H₂⁺ at a bond length of 2 in a spheroidal cavity, lowest σu state: a lower bound from the local energy, built term by term

An electron moves around two fixed nuclei on the z axis: A, of charge 1, at z = −1, and B, of charge 1, at z = 1. Its distances are a from A and b from B. A hard wall confines it to a + b ≤ 10. E is the lowest level with angular momentum 0 about the z axis that is odd in z. In atomic units, without the constant Coulomb energy between A and B,
  H = −∇²/2 + V, with V = −1/a − 1/b.
A large variational calculation gives E ≈ −0.659200 (computed). The task is to prove a lower bound without a basis set.

Use the prolate spheroidal coordinates λ = (a + b)/2 and μ = (a − b)/2, and let p = λ² − μ², so that 1 ≤ λ ≤ 5, −1 ≤ μ ≤ 1 and V = −2λ/p. The lowest state is unique and has no nodes beyond those that its symmetry forces, so it is χ times a function of λ and μ that is even in μ, where χ = z. As ∇²χ = 0, ∇²(χf) = χΔf, where Δf = ∇²f + 2∇χ·∇f/χ. Then
  |∇λ|² = (λ² − 1)/p, |∇μ|² = (1 − μ²)/p, ∇λ·∇μ = 0, Δλ = 4λ/p − 2/(λp), Δμ = 2/(μp) − 4μ/p.

The local energy of φ = χ exp(−S) is
  W = Hφ/φ = V + ΔS/2 − |∇S|²/2.
For any state ψ of this form, integration by parts gives ⟨ψ|H − W|ψ⟩ = ∫|∇ψ − ψ∇φ/φ|²/2 ≥ 0, so E ≥ inf W (Barta's inequality). Here S must be finite inside the region. It may have cusps, but no kink across a surface, which would add a delta function to W. W is concave in the coefficients of S, so optimizing them is a convex problem with one constraint for each configuration, and only a few constraints are active. Adding a multiple of f to S changes W at the rate Δf/2 − ∇S·∇f. It can raise the best bound by at most its coefficient times the sum of these rates, weighted by the active constraints' Lagrange multipliers. Limits are for ε → 0⁺. Where W diverges, the constraint is that its leading coefficient is not negative, and the rates are those of that coefficient. The rates use the printed coefficients. Multipliers and optimized values are only computed. The multipliers add up to 1, apart from those where W diverges, and negligible ones are left out. “Proved” means that W ≥ the bound, with its denominators cleared, was verified rigorously for all configurations by Bernstein subdivision. Proved bounds are rounded down, and the gaps and their percentages come from the bounds and E as printed.

Start with S = αλ + β ln(5 − λ), for which
  W = −α/(λp) + 2(α − 1)λ/p + β/(λp(5 − λ)) − 2βλ/(p(5 − λ)) − β(λ² − 1)/(2p(5 − λ)²) − (α − β/(5 − λ))²(λ² − 1)/(2p).
With β = −0.009 and α = 2, E ≥ −1.58 is proved, which leaves a gap of 0.92 to the computed E.
At the optimum, the active constraints are:
  (1) λ = 4.65, μ = 1 (on the axis, 3.7 from B): multiplier 1
  (2) λ = 1 + ε, μ = 1 (at B): εW → α/2 − β/8 − 1, multiplier 3.2
Constraint (1) lies on μ = 1, where
  W = β/(λ(5 − λ)(λ² − 1)) − 2βλ/((5 − λ)(λ² − 1)) − β/(2(5 − λ)²) − α/(λ(λ² − 1)) + 2(α − 1)λ/(λ² − 1) − (α − β/(5 − λ))²/2.

Each new term comes from a scan of simple ones, with constants sized from the variational wave function. Every candidate in turn is added, with all the coefficients roughly optimized, and one is picked by how much of the gap it closes, with a penalty for a long Δf. The other candidates shown are sampled afterwards, favouring those that gain, but leaving out any that beat it or nearly tie. Pairs of the candidates shown are tried too, though some may be skipped. A pair is kept only if it looks clearly better than those tried that include the term picked and have no tiny coefficient. The search also tries dropping a term that it added earlier, or changing any constant in it. These tries are reported only when they are adopted.

Round 1. About 35 candidates are tried for a term γf, including these:
  f = ln(0.5 + λ), Δf = (−2/(λ(0.5 + λ)) + 4λ/(0.5 + λ) − (λ² − 1)/(0.5 + λ)²)/p.
  f = 1/λ, Δf = −2/(λp).
  f = ln(5 + λ + μ) + ln(5 + λ − μ), Δf = (−2/(λ(5 + λ + μ)) + 2/(μ(5 + λ + μ)) + 4(λ − μ)/(5 + λ + μ) + (μ² − λ²)/(5 + λ + μ)² − 2/(λ(5 + λ − μ)) − 2/(μ(5 + λ − μ)) + 4(λ + μ)/(5 + λ − μ) + (μ² − λ²)/(5 + λ − μ)²)/p.
  f = ln(1 + λ² − μ²), Δf = (4(λ² − μ² − λ⁴ + μ⁴)/(1 + λ² − μ²)² − 2(6 − 5λ² − 5μ²)/(1 + λ² − μ²))/p.
  f = ln(5 + λ), Δf = (−2/(λ(5 + λ)) + 4λ/(5 + λ) − (λ² − 1)/(5 + λ)²)/p.
  f = μ²/(2 + μ²), Δf = (2(3 − 5μ²)/(2 + μ²) + 2(9μ⁴ − 7μ²)/(2 + μ²)² + 8(μ⁴ − μ⁶)/(2 + μ²)³)/p.
With all the coefficients optimized again:
  f | rates at (1), (2) | weighted sum | best γ | bound
  ln(0.5 + λ) | −0.33, 0.33 | 0.73 | 1.6 | −0.86
  1/λ | 0.083, −0.5 | −1.5 | −0.69 | −0.89
  ln(5 + λ + μ) + ln(5 + λ − μ) | −0.34, 0.2 | 0.3 | 5.2 | −0.75
  ln(1 + λ² − μ²) | −0.72, 2 | 5.7 | 0.27 | −0.90
  ln(5 + λ) | −0.17, 0.083 | 0.096 | 19 | −0.90
  μ²/(2 + μ²) | −0.022, −0.22 | −0.73 | −0.60 | −1.17
Keep ln(5 + λ + μ) + ln(5 + λ − μ), so that S = αλ + β ln(5 − λ) + γ(ln(5 + λ + μ) + ln(5 + λ − μ)).
With γ = 5, β = −0.4 and α = −0.08, E ≥ −0.754 is proved, which leaves a gap of 0.095.
At the optimum, the active constraints are:
  (1) λ = 2.46, μ = 1 (on the axis, 1.5 from B): multiplier 0.74
  (2) λ = 1, μ = 0.58 (between A and B, 0.42 from B): multiplier 0.26
Constraint (2) lies on λ = 1, where
  W = (4α − β − 8)/(4(1 − μ²)) + γ/(μ(1 − μ²)(6 + μ)) + γ/((1 − μ²)(6 + μ)) − 2γμ/((1 − μ²)(6 + μ)) − γ/(μ(1 − μ²)(6 − μ)) + γ/((1 − μ²)(6 − μ)) + 2γμ/((1 − μ²)(6 − μ)) − γ/(2(6 + μ)²) − γ/(2(6 − μ)²) − (γ/(6 + μ) − γ/(6 − μ))²/2.

Round 2. About 35 candidates are tried for a term δf, including these:
  f = λμ², Δf = 2(3λ − μ²/λ − 3λμ²)/p.
  f = 1/λ², Δf = −2(1/λ⁴ + 1/λ²)/p.
  f = ln(2 + μ²), Δf = (2(3 − 5μ²)/(2 + μ²) + 4(μ⁴ − μ²)/(2 + μ²)²)/p.
  f = ln(5 + λ² − μ²), Δf = (4(λ² − μ² − λ⁴ + μ⁴)/(5 + λ² − μ²)² − 2(6 − 5λ² − 5μ²)/(5 + λ² − μ²))/p.
  f = 1/λ.
  f = 1/(4 + μ) + 1/(4 − μ), Δf = −16(48 − 79μ² + μ⁴)/((λ² − μ²)(μ² − 16)³).
With all the coefficients optimized again:
  f | rates at (1), (2) | weighted sum | best δ | bound
  λμ² | −1.5, 2.7 | −0.41 | −0.025 | −0.741
  1/λ² | 0.16, −3.0 | −0.66 | −0.11 | −0.690
  ln(2 + μ²) | −0.13, 0.81 | 0.11 | 0.13 | −0.739
  ln(5 + λ² − μ²) | −0.25, 0.13 | −0.15 | −0.31 | −0.716
  1/λ | 0.16, −1.5 | −0.27 | −0.23 | −0.699
  1/(4 + μ) + 1/(4 − μ) | −0.014, 0.074 | 0.0089 | 1.4 | −0.740
Keep 1/λ², so that S = αλ + β ln(5 − λ) + γ(ln(5 + λ + μ) + ln(5 + λ − μ)) + δ/λ².
With δ = −0.11, γ = 4.8, β = −0.89 and α = −0.32, E ≥ −0.691 is proved, which leaves a gap of 0.032.
At the optimum, the active constraints are:
  (1) λ = 1.85, μ = 1 (on the axis, 0.85 from B): multiplier 0.87
  (2) λ = 1.03, μ = 0.6 (0.43 from B): multiplier 0.11
  (3) λ = 4.5, μ = 1 (on the axis, 3.5 from B): multiplier 0.02

Round 3. Try other constants in the term ln(5 + λ + μ) + ln(5 + λ − μ), written as ln(k + λ + μ) + ln(k + λ − μ):
  k = 1: −0.725
  k = 2: −0.707
  k = 10: −0.684
Keep k = 10, so that S = αλ + β ln(5 − λ) + γ(ln(10 + λ + μ) + ln(10 + λ − μ)) + δ/λ².
With δ = −0.11, γ = 16, β = −0.98 and α = −1.647, E ≥ −0.685 is proved, which leaves a gap of 0.026.
At the optimum, the active constraints are:
  (1) λ = 1.92, μ = 1 (on the axis, 0.92 from B): multiplier 0.887
  (2) λ = 1.06, μ = 0.7 (0.36 from B): multiplier 0.11
  (3) λ = 4.8, μ = 1 (on the axis, 3.8 from B): multiplier 0.003

Round 4. About 30 candidates are tried for a term ηf, including these:
  f = λμ².
  f = ln(2 + λ), Δf = (−2/(λ(2 + λ)) + 4λ/(2 + λ) − (λ² − 1)/(2 + λ)²)/p.
  f = μ², Δf = 2(3 − 5μ²)/p.
  f = 1/λ.
With all the coefficients optimized again:
  f | rates at (1), (2), (3) | weighted sum | best η | bound
  λμ² | −1.6, 1.9, −5.4 | −1.2 | −0.019 | −0.6665
  ln(2 + λ) | −0.076, 0.49, −0.75 | −0.016 | −1.0 | −0.6759
  μ² | −0.74, 1.1, −0.091 | −0.54 | −0.041 | −0.6720
  1/λ | 0.19, −1.2, 0.23 | 0.037 | 0.34 | −0.6789
Keep λμ², so that S = αλ + β ln(5 − λ) + γ(ln(10 + λ + μ) + ln(10 + λ − μ)) + δ/λ² + ηλμ².
With η = −0.019, δ = −0.13, γ = 13.4, β = −0.87 and α = −1.145, E ≥ −0.6669 is proved, which leaves a gap of 0.0077.
At the optimum, the active constraints are:
  (1) λ = 2.15, μ = 0.77 (1.4 from B): multiplier 0.75
  (2) λ = 1.18, μ = 0.83 (0.35 from B): multiplier 0.22
  (3) λ = 4.4, μ = 0 (in the midplane): multiplier 0.03

Round 5. About 30 candidates are tried for a term ζf, including these:
  f = μ²/(5 + λ), Δf = (2(3 − 5μ²)/(5 + λ) + 2μ²/(λ(5 + λ)²) − 4λμ²/(5 + λ)² + 2μ²(λ² − 1)/(5 + λ)³)/p.
  f = ln(2 + μ²).
  f = ln(4 + μ) + ln(4 − μ), Δf = −6(16 − 27μ² + μ⁴)/((λ² − μ²)(μ² − 16)²).
  f = μ⁴/λ², Δf = 2(10μ²/λ² − μ⁴/λ⁴ − 15μ⁴/λ²)/p.
With all the coefficients optimized again:
  f | rates at (1), (2), (3) | weighted sum | best ζ | bound
  μ²/(5 + λ) | 0.011, −0.097, 0.016 | −0.013 | −0.064 | −0.6661
  ln(2 + μ²) | −0.0022, −0.26, 0.077 | −0.057 | −0.033 | −0.6650
  ln(4 + μ) + ln(4 − μ) | −0.0031, 0.028, −0.0097 | 0.0035 | 0.15 | −0.6662
  μ⁴/λ² | 0.13, 0.10, 0 | 0.12 | 0.0018 | −0.6664
Keep ln(2 + μ²), so that S = αλ + β ln(5 − λ) + γ(ln(10 + λ + μ) + ln(10 + λ − μ)) + δ/λ² + ηλμ² + ζ ln(2 + μ²).
With ζ = −0.032, η = −0.016, δ = −0.135, γ = 12.5, β = −0.82 and α = −0.979, E ≥ −0.6653 is proved, which leaves a gap of 0.0061.

In all, S = −0.979λ − 0.82 ln(5 − λ) + 12.5(ln(10 + λ + μ) + ln(10 + λ − μ)) − 0.135/λ² − 0.016λμ² − 0.032 ln(2 + μ²)
gives E ≥ −0.6653. The gap is 0.66% of the first one. Optimized, all the terms give −0.6650, and leaving out one that was added earlier would give:
  without ln(10 + λ + μ) + ln(10 + λ − μ): −0.757
  without 1/λ²: −0.721
  without λμ²: −0.6772